A particle in a wavy disc with the harmonics 1 and 5

A hard wall follows (ρ cos t, ρ sin t), with ρ = 1 + 0.15 cos t − 0.1 cos 5t. Bound the lowest eigenvalue λ of the continuum −∇² inside.

Bounds, including those on the sums u and v, are rounded outwards (lower ones down, upper ones up). Percentages come from the printed bounds.

The area is 1.01625π, so Faber–Krahn gives λ ≥ 5.690. In polar coordinates, these two sums solve −∇²ψ = k²ψ exactly, for k = 2.36 and 2.54:

u = J₀(2.36r) + 0.34 J₁(2.36r) cos θ + 0.05 J₂(2.36r) cos 2θ − 7.4 J₅(2.36r) cos 5θ
v = J₀(2.54r) + 0.42 J₁(2.54r) cos θ − 0.01 J₂(2.54r) cos 2θ + 0.08 J₃(2.54r) cos 3θ + 0.57 J₄(2.54r) cos 4θ − 5.1 J₅(2.54r) cos 5θ

Along the part of the wall that symmetry doesn't repeat, with each term rounded to four decimals and left out if that gives zero:

t | r | u on the wall | v on the wall
0° | 1.050 | −0.0374 + 0.1708 + 0.0221 − 0.1387 = 0.0168 | −0.1277 + 0.1897 − 0.0047 + 0.0198 + 0.0520 − 0.1324 = −0.0033
15° | 1.119 | −0.1158 + 0.1508 + 0.0201 − 0.0476 = 0.0075 | −0.2021 + 0.1604 − 0.0042 + 0.0159 + 0.0319 − 0.0451 = −0.0432
30° | 1.217 | −0.2133 + 0.1135 + 0.0120 + 0.2288 = 0.1410 | −0.2890 + 0.1109 − 0.0024 − 0.0411 + 0.2150 = −0.0066
45° | 1.177 | −0.1756 + 0.1003 + 0.1620 = 0.0867 | −0.2563 + 0.1019 − 0.0174 − 0.0744 + 0.1528 = −0.0934
60° | 1.025 | −0.0073 + 0.0877 − 0.0109 − 0.0623 = 0.0072 | −0.0985 + 0.0987 + 0.0023 − 0.0189 − 0.0240 − 0.0595 = −0.0999
75° | 0.942 | 0.0972 + 0.0486 − 0.0173 − 0.0821 = 0.0464 | 0.0060 + 0.0567 + 0.0037 − 0.0111 + 0.0182 − 0.0790 = −0.0055
90° | 1.000 | 0.0235 − 0.0212 = 0.0023 | −0.0681 + 0.0045 + 0.0443 = −0.0193
105° | 1.058 | −0.0466 − 0.0438 − 0.0193 + 0.1385 = 0.0288 | −0.1366 − 0.0484 + 0.0041 + 0.0142 + 0.0266 + 0.1320 = −0.0081
120° | 0.975 | 0.0550 − 0.0917 − 0.0104 + 0.0497 = 0.0026 | −0.0366 − 0.1056 + 0.0022 + 0.0170 − 0.0204 + 0.0477 = −0.0957
135° | 0.823 | 0.2570 − 0.1394 − 0.0322 = 0.0854 | 0.1717 − 0.1690 + 0.0081 − 0.0227 − 0.0312 = −0.0431
150° | 0.783 | 0.3115 − 0.1713 + 0.0079 − 0.0312 = 0.1169 | 0.2296 − 0.2100 − 0.0018 − 0.0095 − 0.0304 = −0.0221
165° | 0.881 | 0.1785 − 0.1873 + 0.0160 + 0.0161 = 0.0233 | 0.0895 − 0.2233 − 0.0035 − 0.0096 + 0.0144 + 0.0156 = −0.1169
180° | 0.950 | 0.0871 − 0.1869 + 0.0202 + 0.0882 = 0.0086 | −0.0042 − 0.2173 − 0.0043 − 0.0160 + 0.0373 + 0.0849 = −0.1196

A fine grid with a bound on the second derivative proves u ≥ 0.0011 and v ≤ −0.0031 on the whole wall. As v(0) = 1, a nodal domain of v lies inside, so λ ≤ 2.54² = 6.4516. If u were negative somewhere inside, that nodal domain would have the level 2.36², and so by Faber–Krahn an area of at least 1.038π. The area 1.01625π is too small. So u is positive, and by Barta λ ≥ 2.36² = 5.5696, which falls short of the first bound. Linear programs for the coefficients, which must leave a margin for the gaps in the grid, give:

highest order | lower | upper | gap/upper | time
0 | 3.86 | 9.58 | 60% | 0.1 s
1 | 4.71 | 7.11 | 34% | 0.2 s
2 | 4.73 | 7.05 | 33% | 0.2 s
4 | 4.81 | 6.87 | 30% | 0.3 s
7 | 5.71 | 6.28 | 9.1% | 0.5 s
11 | 5.86 | 6.14 | 4.6% | 0.7 s
17 | 5.94 | 6.05 | 1.8% | 1.1 s

The best lower bound, 5.94, beats Faber–Krahn by 4.4%.